A lower bound worked in full for H₂NB, (4e, 4o)

The model geometry is planar C2v, with these bond lengths in Å: B–N 1.38; each N–H 1.02. Angle: H1–N–H2 115°. H is the Coulomb Hamiltonian of 4 electrons in the 4 natural orbitals of a ¹A₁ CASSCF/cc-pVDZ solution, with 5 inner orbitals (4 a₁, 1 b₂) kept full.

Orbitals (C2v labels; main atomic weights):
1 (b₁): π(B–N); N 2p 81%, B 2p 18%
2 (a₁): on B; B 2s 71%, B 2p 27%
3 (b₂): B 2p
4 (b₁): π*(B–N); B 2p 66%, N 2p 17%, non-valence 17%

With E_pq = Σ_σ a†_pσ a_qσ, and leaving out the constant energy of the nuclei and inner orbitals, H = Σ h_pq E_pq + ½ Σ (pq|rs)(E_pq E_rs − δ_qr E_ps). The integrals below, rounded to whole millihartrees (mEh), define this finite model, whose lower bounds say nothing about the continuum. Those not related to them by permutation symmetry are zero.
h₁₁ = −1586, h₂₂ = −1395, h₃₃ = −1226, h₄₄ = −1091, h₁₄ = −77
(11|11) = 565, (22|22) = 491, (33|33) = 490, (44|44) = 485, (11|22) = 283, (11|33) = 305, (11|44) = 489, (22|33) = 463, (22|44) = 353, (33|44) = 362
(12|12) = 9, (13|13) = 4, (14|14) = 129, (23|23) = 98, (24|24) = 42, (34|34) = 13
(11|14) = 142, (12|24) = −18, (13|34) = −6, (14|22) = −44, (14|33) = −37, (14|44) = 87

Enclose its lowest singlet energy E by a trial state and a certificate short enough to check.

Energy bounds are rounded outwards (lower ones down, upper ones up), and floors on eigenvalues and the certificate's constant are rounded down. Gaps come from the printed energies.

The determinant Φ with occupations |2200⟩ has E₀ = 2h₁₁ + 2h₂₂ + (11|11) + (22|22) + 4(11|22) − 2(12|12) = −3792. These orthogonal functions have its spin:
E₃₂²Φ/2, with coupling to Φ (23|23) = 98, lies −2h₂₂ + 2h₃₃ − (22|22) + (33|33) − 4(11|22) + 4(11|33) + 2(12|12) − 2(13|13) = 435 above it
E₄₁²Φ/2, with coupling to Φ (14|14) = 129, lies −2h₁₁ + 2h₄₄ − (11|11) + (44|44) − 4(11|22) + 4(22|44) + 2(12|12) − 2(24|24) = 1124 above it
E₄₂²Φ/2, with coupling to Φ (24|24) = 42
E₃₁²E₄₂²Φ/4, with coupling to Φ 0
On Φ and these, H − E₀ has the lower triangle [0; 98, 435; 129, 0, 1124; 42, 13, 9, 1186; 0, 129, 98, 4, 1555]. The coefficients 1, −0.21, −0.11, −0.03, 0.02 give E ≤ −3792 − 38.8831/1.0575 ≤ −3828.76. Full CI, which is numerically exact, gives E ≤ −3828.816, so the correlation energy E₀ − E is 36.816 mEh.

On 4 electrons, H is a sum over pairs of K = (h + h′)/3 + v, where h and h′ act on the pair's two electrons and v is their repulsion. A singlet has on average 3 singlet and 3 triplet pairs. Each costs at least K's lowest eigenvalue for its spin (the D condition). The normalized pair 11 has 2×(−1586)/3 + 565 = −492.3, and 12 has (−1586 − 1395)/3 + 283 ± 9. Here are K's blocks, as rounded lower triangles, each with a floor on its eigenvalues that was proved by exact elimination.
Singlet 11, 14, 22, 33, 44: [−492.3; 164.5, −274.3; 9.0, −25.5, −439.0; 4.0, −8.5, 98.0, −327.3; 129.0, 86.7, 42.0, 13.0, −242.3] ≥ −598.3
Singlet 12, 24: [−701.7; −87.7, −433.7] ≥ −727.9
Singlet 13, 34: [−628.3; −68.7, −397.3] ≥ −647.3
Singlet 23: at least −312.7
Triplet 12, 24: [−719.7; 51.7, −517.7] ≥ −732.2
Triplet 13, 34: [−636.3; 56.7, −423.3] ≥ −650.5
Triplet 14: at least −532.4
Triplet 23: at least −508.7
So E ≥ −3×727.9 − 3×732.2 = −4380.3, a gap of 1498% of the correlation energy.

Holes give the Q condition. The full shell has the Fock elements F₁₁ = −1586 + 565 + 2×283 − 9 + 2×305 − 4 + 2×489 − 129 = 991, F₂₂ = −1395 + 491 + 2×283 − 9 + 2×463 − 98 + 2×353 − 42 = 1145, F₃₃ = −1226 + 490 + 2×305 − 4 + 2×463 − 98 + 2×362 − 13 = 1409, F₄₄ = −1091 + 485 + 2×489 − 129 + 2×353 − 42 + 2×362 − 13 = 1618 and F₁₄ = 14, and the energy tr(h + F) = −135. Its 4 holes have −F for h and the same repulsion, and form 3 singlet and 3 triplet pairs.
Singlet 11, 14, 22, 33, 44: [−95.7; 194.2, −251.7; 9.0, −25.5, −272.3; 4.0, −8.5, 98.0, −449.3; 129.0, 116.4, 42.0, 13.0, −593.7] ≥ −645.2
Singlet 12, 24: [−420.0; −66.7, −526.0] ≥ −558.2
Singlet 13, 34: [−491.0; −47.7, −634.0] ≥ −648.5
Singlet 23: at least −290.4
Triplet 12, 24: [−438.0; 30.7, −610.0] ≥ −615.4
Triplet 13, 34: [−499.0; 35.7, −660.0] ≥ −667.6
Triplet 14: at least −509.7
Triplet 23: at least −486.4
So E ≥ −135 − 3×648.5 − 3×667.6 = −4083.3, a gap of 691%.

Subtracting squares first does better. Let γ_pq = ⟨E_pq⟩ and Γ_pq,rs = Σ_στ ⟨a†_pσ a†_qτ a_sτ a_rσ⟩ = Γ_qp,sr = Γ_rs,pq in a real state, so that ⟨H⟩ = Σ h_pq γ_pq + ½ Σ (pr|qs) Γ_pq,rs. ‖B‖² is ⟨B†B⟩ summed over any spin components, P†_pq = a†_p↑a†_q↓ + a†_q↑a†_p↓ (one term if p = q), and σ_pq = a†_p σ a_q with Pauli's matrices.
s₁ = ‖P†₁₁ + 0.86P†₁₄ + 0.11P†₄₄‖² = 2.4913 − 1.7396γ₁₁ − 0.7517γ₄₄ − 1.9092γ₁₄ + 0.5Γ₁₁,₁₁ + 0.7396Γ₁₄,₁₄ + 0.7396Γ₁₄,₄₁ + 0.00605Γ₄₄,₄₄ + 1.72Γ₁₁,₁₄ + 0.11Γ₁₁,₄₄ + 0.1892Γ₁₄,₄₄
s₂ = ‖P†₂₂ + 0.21P†₃₃ − 0.09P†₁₄ + 0.04P†₄₄‖² = 1.0619 − 0.0081γ₁₁ − γ₂₂ − 0.0441γ₃₃ − 0.0097γ₄₄ + 0.0072γ₁₄ + 0.0081Γ₁₄,₁₄ + 0.0081Γ₁₄,₄₁ + 0.5Γ₂₂,₂₂ + 0.02205Γ₃₃,₃₃ + 0.0008Γ₄₄,₄₄ − 0.18Γ₁₄,₂₂ − 0.0378Γ₁₄,₃₃ − 0.0072Γ₁₄,₄₄ + 0.21Γ₂₂,₃₃ + 0.04Γ₂₂,₄₄ + 0.0084Γ₃₃,₄₄
s₃ = ‖P†₁₁ + 0.12P†₄₄ + 0.05P†₂₂‖² = 1.0169 − γ₁₁ − 0.0025γ₂₂ − 0.0144γ₄₄ + 0.5Γ₁₁,₁₁ + 0.00125Γ₂₂,₂₂ + 0.0072Γ₄₄,₄₄ + 0.05Γ₁₁,₂₂ + 0.12Γ₁₁,₄₄ + 0.006Γ₂₂,₄₄
s₄ = ‖σ₄₄ − 0.06σ₂₂‖² = 0.0108γ₂₂ + 3γ₄₄ − 0.0108Γ₂₂,₂₂ + 0.12Γ₂₄,₂₄ + 0.24Γ₂₄,₄₂ − 3Γ₄₄,₄₄
s₅ = ‖σ₁₄ + 0.94σ₂₂ − 0.11σ₄₁‖² = 0.0363γ₁₁ + 2.6508γ₂₂ + 3γ₄₄ − 2.0242Γ₁₄,₁₄ − 1.0121Γ₁₄,₄₁ − 2.6508Γ₂₂,₂₂ + 0.66Γ₁₁,₄₄ − 3.3464Γ₁₂,₂₄ − 1.6732Γ₁₂,₄₂
s₆ = ‖σ₁₁ + 0.64σ₃₃‖² = 3γ₁₁ + 1.2288γ₃₃ − 3Γ₁₁,₁₁ − 1.28Γ₁₃,₁₃ − 2.56Γ₁₃,₃₁ − 1.2288Γ₃₃,₃₃
s₇ = ‖σ₃₃ + 0.33σ₁₄‖² = 3γ₃₃ + 0.3267γ₄₄ − 0.2178Γ₁₄,₁₄ − 0.1089Γ₁₄,₄₁ − 3Γ₃₃,₃₃ − 1.32Γ₁₃,₃₄ − 0.66Γ₁₃,₄₃

In ⟨H⟩ − 192.2s₁ − 240s₂ − 94s₃ − 111.4s₄ − 11s₅ − 2.8s₆ − 10.8s₇, these coefficients change:
constant: −2.4913×192.2 − 1.0619×240 − 1.0169×94 ≥ −829.28
γ₁₁: −1586 + 1.7396×192.2 + 0.0081×240 + 94 − 0.0363×11 − 3×2.8 ≈ −1164.5
γ₂₂: −1395 + 240 + 0.0025×94 − 0.0108×111.4 − 2.6508×11 ≈ −1185.13
γ₃₃: −1226 + 0.0441×240 − 1.2288×2.8 − 3×10.8 ≈ −1251.26
γ₄₄: −1091 + 0.7517×192.2 + 0.0097×240 + 0.0144×94 − 3×111.4 − 3×11 − 0.3267×10.8 ≈ −1313.57
γ₁₄: −154 + 1.9092×192.2 − 0.0072×240 ≈ 211.22
Γ₁₁,₁₁: 282.5 − 0.5×192.2 − 0.5×94 + 3×2.8 = 147.8
Γ₁₃,₁₃: 305 + 1.28×2.8 ≈ 308.58
Γ₁₃,₃₁: 4 + 2.56×2.8 ≈ 11.17
Γ₁₄,₁₄: 489 − 0.7396×192.2 − 0.0081×240 + 2.0242×11 + 0.2178×10.8 ≈ 369.52
Γ₁₄,₄₁: 129 − 0.7396×192.2 − 0.0081×240 + 1.0121×11 + 0.1089×10.8 ≈ −2.79
Γ₂₂,₂₂: 245.5 − 0.5×240 − 0.00125×94 + 0.0108×111.4 + 2.6508×11 ≈ 155.74
Γ₂₄,₂₄: 353 − 0.12×111.4 ≈ 339.63
Γ₂₄,₄₂: 42 − 0.24×111.4 ≈ 15.26
Γ₃₃,₃₃: 245 − 0.02205×240 + 1.2288×2.8 + 3×10.8 ≈ 275.55
Γ₄₄,₄₄: 242.5 − 0.00605×192.2 − 0.0008×240 − 0.0072×94 + 3×111.4 ≈ 574.67
Γ₁₁,₁₄: 284 − 1.72×192.2 ≈ −46.58
Γ₁₁,₂₂: 9 − 0.05×94 = 4.3
Γ₁₁,₄₄: 129 − 0.11×192.2 − 0.12×94 − 0.66×11 ≈ 89.32
Γ₁₂,₂₄: −36 + 3.3464×11 ≈ 0.81
Γ₁₂,₄₂: −88 + 1.6732×11 ≈ −69.59
Γ₁₃,₃₄: −12 + 1.32×10.8 ≈ 2.26
Γ₁₃,₄₃: −74 + 0.66×10.8 ≈ −66.87
Γ₁₄,₂₂: −36 + 0.18×240 = 7.2
Γ₁₄,₃₃: −12 + 0.0378×240 ≈ −2.93
Γ₁₄,₄₄: 174 − 0.1892×192.2 + 0.0072×240 ≈ 139.36
Γ₂₂,₃₃: 98 − 0.21×240 = 47.6
Γ₂₂,₄₄: 42 − 0.04×240 − 0.006×94 ≈ 31.84
Γ₃₃,₄₄: 13 − 0.0084×240 ≈ 10.98
Sharing each, unrounded, among its equal moments gives new integrals, and a new K.
Singlet 11, 14, 22, 33, 44: [−480.74; 16.85, −459.29; 4.30, 5.09, −478.60; 4.00, −2.07, 47.60, −283.07; 89.32, 148.33, 31.84, 10.98, 273.62] ≥ −491.27
Singlet 12, 24: [−491.21; 0.81, −478.00] ≥ −491.27
Singlet 13, 34: [−485.50; 2.90, −479.94] ≥ −486.74
Singlet 23: at least −251.13
Triplet 12, 24: [−509.21; 0.00, −508.53] ≥ −509.22
Triplet 13, 34: [−507.84; −0.64, −505.94] ≥ −508.04
Triplet 14: at least −453.72
Triplet 23: at least −447.13
So E ≥ −829.28 − 3×491.27 − 3×509.22 = −3830.75, a gap of 5.3%, and with the short trial state −3830.75 ≤ E ≤ −3828.76.

What each square buys, with the weights optimized afresh each time:
square | E ≥ with those up to it | E ≥ with all but it
s₁ | −4040 | −4059
s₂ | −3892.5 | −3904.3
s₃ | −3869.6 | −3867.2
s₄ | −3857.4 | −3856.5
s₅ | −3834.7 | −3849.4
s₆ | −3832.9 | −3833.5
s₇ | −3829.7 | −3832.9

A semidefinite program over all squares of aa, a†a† and a†a (DQG) certifies −3829.016 (a gap of 0.54%, in 0.04 s). Adding T1 and T2′, the sums of two squares of cubic operators whose three-electron terms cancel, gives −3828.817 (exact but for rounding).